The magnetization curve of the spin-½ Heisenberg chain of linear tetramers

Each cell n ∈ ℤ has spins aₙ, bₙ, cₙ and dₙ of length ½ (ħ = 1), and

H = H₀ − h Sᶻ_total, with H₀ = Σₙ [aₙ·bₙ + cₙ·dₙ + 0.5 bₙ·cₙ + 2 dₙ·aₙ₊₁].

Bound M, the ground state's Sᶻ per cell, for h ≥ 0.

Bounds on energies, M and h are rounded outwards (lower ones down, upper ones up). Widths come from the printed bounds.

Let e(h) be the ground-state energy per cell. At h = 2.5, the translates of

K = a₂·b₂ + 0.1 c₁·d₁ + 0.9 c₂·d₂ + 0.5 b₂·c₂ + 1.2 d₁·a₂ + 0.8 d₂·a₃ − 1.7 aᶻ₂ − 0.8 aᶻ₃ − 2.5 bᶻ₂ − 0.08 cᶻ₁ − 2.42 cᶻ₂ − 1.12 dᶻ₁ − 1.38 dᶻ₂

add up to H. The lowest sectors of K begin at −3.927 for total Sᶻ = ½ (35 states), −4.009 for 3/2 (21), −4.0152 for 5/2 (7) and −3.875 for 7/2 (1). So e(2.5) ≥ −4.0152.

Below, L ≤ e comes in the same way from clusters of up to ten spins, with the best added operator that cancels between translates. These are separate certificates, which are not printed, and L(2.5) = −4.00905 improves on the bound from K. A matrix-product state with ⟨H₀⟩ ≤ ε and magnetization m (both rounded safely) gives e ≤ U = ε − hm, rounded up. Reversing all spins shows that M ≥ 0 for h > 0. A ground state at h is a trial state at h′, so (h′ − h)M ≤ U(h) − L(h′), and the best h′ on each side gives the last column. A cluster certificate proves M = 2 for h > 2.652.

h | ε | m | U | L | proved M
0 | −2.0828 | 0 | −2.0828 | −2.1 | within ±0.13
0.25 | −2.0593 | 0.1513 | −2.0971 | −2.114 | 0 to 0.32
0.5 | −1.9855 | 0.3457 | −2.1583 | −2.175 | 0.17 to 0.52
0.75 | −1.7897 | 0.6514 | −2.2782 | −2.2872 | 0.41 to 0.93
1 | −1.50903 | 1 | −2.50903 | −2.50905 | 0.88 to 1.01
1.25 | −1.50903 | 1 | −2.75903 | −2.75905 | 0.99992 to 1.00002
1.5 | −1.50903 | 1 | −3.00903 | −3.00905 | 0.99996 to 1.00002
1.75 | −1.50903 | 1 | −3.25903 | −3.25905 | 0.99997 to 1.00003
2 | −1.50903 | 1 | −3.50903 | −3.50905 | 0.99998 to 1.00004
2.25 | −1.50903 | 1 | −3.75903 | −3.75905 | 0.99998 to 1.00008
2.5 | −1.50903 | 1 | −4.00903 | −4.00905 | 0.99 to 1.47
2.75 | 1.125 | 2 | −4.375 | −4.375 | 2

The trial energy −1.50903 − h exceeds L(1) by at most 0.00002 and L(2.5) by at most 0.00002, so 1 − 0.00002/(h − 1) ≤ M ≤ 1 + 0.00002/(2.5 − h) in between. For 1.375 ≤ h ≤ 2.125, this keeps M within 0.99994 to 1.00006, where 1 is 1/2 of saturation. The trial state at h = 1 has, averaged over n, ⟨aᶻₙ⟩ = 0.034, ⟨bᶻₙ⟩ = 0.466, ⟨cᶻₙ⟩ = 0.466, ⟨dᶻₙ⟩ = 0.034, ⟨aₙ·bₙ⟩ = −0.124, ⟨cₙ·dₙ⟩ = −0.124, ⟨bₙ·cₙ⟩ = 0.210 and ⟨dₙ·aₙ₊₁⟩ = −0.683.

At h = 1.75, the rows 1 and 2.5 give (−2.50905 + 3.25903)/0.75 ≤ M ≤ (−3.25903 + 4.00905)/0.75. That interval depends on the cluster (a run of sites in the order a₁, b₁, c₁, d₁, a₂, …) as follows.

best of up to three clusters of each length, by the sum of both L | L(1) | L(2.5) | M(1.75) | width, as a part of saturation | time
b₁…b₂ | −2.5125 | −4.021 | 0.995 to 1.016 | 1.1% | 0.1 s
a₁…b₂ | −2.5125 | −4.00962 | 0.9953 to 1.0008 | 0.28% | 0.2 s
a₁…c₂ | −2.50942 | −4.00957 | 0.9994 to 1.0008 | 0.070% | 0.3 s
b₁…a₃ | −2.50921 | −4.00921 | 0.99976 to 1.00024 | 0.024% | 0.7 s
b₁…b₃ | −2.50909 | −4.00907 | 0.99992 to 1.00006 | 0.0070% | 2 s
first table (up to 10 spins) | −2.50905 | −4.00905 | 0.99997 to 1.00003 | 0.0030% | 9 s

The rounded table can't prove an exactly flat plateau, but it limits how wide one can be. A state of magnetization M has ⟨H₀⟩ ≥ L + hM for every row of the first table. To be a ground state it must lie at or below every trial energy, which is possible only between the fields listed here for chosen values of M.

M | ⟨H₀⟩ ≥ | lowest h | highest h
0 | −2.1 | 0 | (−2.0593 + 2.1)/0.1513 ≤ 0.27
1 | −1.50905 | (−1.50905 + 1.7897)/(1 − 0.6514) ≥ 0.80 | (1.125 + 1.50905)/(2 − 1) ≤ 2.64